Seven quantum particles joined as a network of 15 bonds: bounds from springs

Seven distinguishable particles of mass 1 move in the three-dimensional continuum at zero total momentum. They are bonded along 12, 14, 15, 17, 24, 25, 27, 34, 35, 36, 46, 47, 56, 57, 67, and H = Σpᵢ²/2mᵢ + Σ_bonds v(r), with ħ = 1. Bound the ground-state energy E for v = √r and v = r⁴.

Bounds are rounded outwards (lower ones down, upper ones up), and the constants in their formulas in the safe direction. Percentages come from the printed numbers.

If the kinetic energy is at least Σap², with each p conjugate to its bond, then E is at least the sum of the lowest levels e(a) of ap² + v. The naive split divides each particle's 1/2m equally among its bonds. Any springs kr²/2 on the bonds give a split that wastes nothing: if their ground state has ⟨r²⟩ = (3/2)D on a bond, then a = kD²/2 and p = Σₗ⟨rₗ·r⟩pₗ/⟨r²⟩ (optimized Hall–Post). In the tables D, a and e are rounded down in turn, and sums count each bond of a row. For k = 1 the normal modes' z = ω² solve (z − 5)²(z − 7)(z³ − 13z² + 53z − 67) = 0, and are 2.52, 4.31, 5, 5, 6.17, 7, so Σω = ΣD ≈ 13.27.
bonds | naive a | D | a
12 | 1/8 + 1/8 = 1/4 | 0.89442 | 0.39999
14, 15, 24, 25 | 1/8 + 1/10 = 9/40 | 0.87720 | 0.38473
17, 27 | 1/8 + 1/10 = 9/40 | 0.86300 | 0.37238
34, 35 | 1/6 + 1/10 = 4/15 | 0.94522 | 0.44672
36 | 1/6 + 1/8 = 7/24 | 0.95677 | 0.45770
46, 56 | 1/10 + 1/8 = 9/40 | 0.87530 | 0.38307
47, 57 | 1/10 + 1/10 = 1/5 | 0.82747 | 0.34235
67 | 1/8 + 1/10 = 9/40 | 0.88319 | 0.39001

For v = √r, scaling gives e(a) ≥ 1.83339 a^(1/5). The best springs obey k ∝ 1/D^(3/4), solved by iteration (0.07 s) and rounded.
bond | naive e | e at k = 1 | tuned k | D | a | e
12 | 1.389 | 1.52638 | 0.94 | 0.91766 | 0.39578 | 1.52316
14 (×4) | 1.360 | 1.51455 | 0.95 | 0.89939 | 0.38422 | 1.51415
17 (×2) | 1.360 | 1.50470 | 0.97 | 0.87824 | 0.37408 | 1.50607
34 (×2) | 1.407 | 1.56049 | 0.88 | 0.99686 | 0.43724 | 1.55381
36 | 1.432 | 1.56809 | 0.87 | 1.01249 | 0.44593 | 1.55994
46 (×2) | 1.360 | 1.51324 | 0.95 | 0.90303 | 0.38734 | 1.51660
47 (×2) | 1.328 | 1.47961 | 1 | 0.84073 | 0.35341 | 1.48905
67 | 1.360 | 1.51869 | 0.95 | 0.90450 | 0.38860 | 1.51759
Summing over bonds gives E ≥ 20.531 (naive), 22.78744 (k = 1) and 22.78835 (tuned k). Parabolas α + 0.249 kr²/2 that touch v lie above it, so envelope theory gives Σα + (3/2)Σω ≤ 14.474 + 19.314 × √0.249, and E ≤ 24.112. A Gaussian with variances sD has ⟨H⟩ ≤ 4.8285/s + 18.070 s^(1/4), so E ≤ 22.891 at s = 1.05. Write it as exp(−ρ²/4s). Any function of this hyperradius ρ sees at most −1.0730∇² + 8.8656 √ρ in 18 dimensions, the operator that reproduces those terms, so E ≤ 22.870.
Thus 22.78835 ≤ E ≤ 22.870. Relative to the best upper bound, the three splits fall short by 10%, 0.36% and 0.36%, and the envelope misses by 5.4%. Tuning the springs closes 1% of the gap left at k = 1.

For v = r⁴, scaling gives e(a) ≥ 3.79967 a^(2/3). The best springs obey k ∝ D, solved by iteration (0.06 s) and rounded.
bond | naive e | e at k = 1 | tuned k | D | a | e
12 | 1.507 | 2.06274 | 0.95 | 0.92155 | 0.40339 | 2.07441
14 (×4) | 1.405 | 2.00994 | 0.94 | 0.90575 | 0.38558 | 2.01290
17 (×2) | 1.405 | 1.96669 | 0.93 | 0.89556 | 0.37294 | 1.96866
34 (×2) | 1.574 | 2.22042 | 0.99 | 0.95777 | 0.45407 | 2.24471
36 | 1.671 | 2.25666 | 1 | 0.96679 | 0.46734 | 2.28823
46 (×2) | 1.405 | 2.00415 | 0.93 | 0.90196 | 0.37829 | 1.98744
47 (×2) | 1.299 | 1.85948 | 0.89 | 0.86253 | 0.33106 | 1.81837
67 | 1.405 | 2.02828 | 0.94 | 0.91436 | 0.39294 | 2.03843
Summing over bonds gives E ≥ 21.569 (naive), 30.48892 (k = 1) and 30.49103 (tuned k). Parabolas α + 3.23 kr²/2 that touch v lie below it, so envelope theory gives Σα + (3/2)Σω ≥ −8.689 + 19.323 × √3.23, and E ≥ 26.038. A Gaussian with variances sD has ⟨H⟩ ≤ 4.8310/s + 186.83 s², so E ≤ 30.876 at s = 0.235. Functions of its hyperradius see at most −1.0736∇² + 0.51898 ρ⁴ in 18 dimensions, so E ≤ 30.775.
Thus 30.49103 ≤ E ≤ 30.775. Relative to the best upper bound, the three splits fall short by 30%, 0.93% and 0.92%, and the envelope misses by 15%. Tuning the springs closes under 1% of the gap left at k = 1.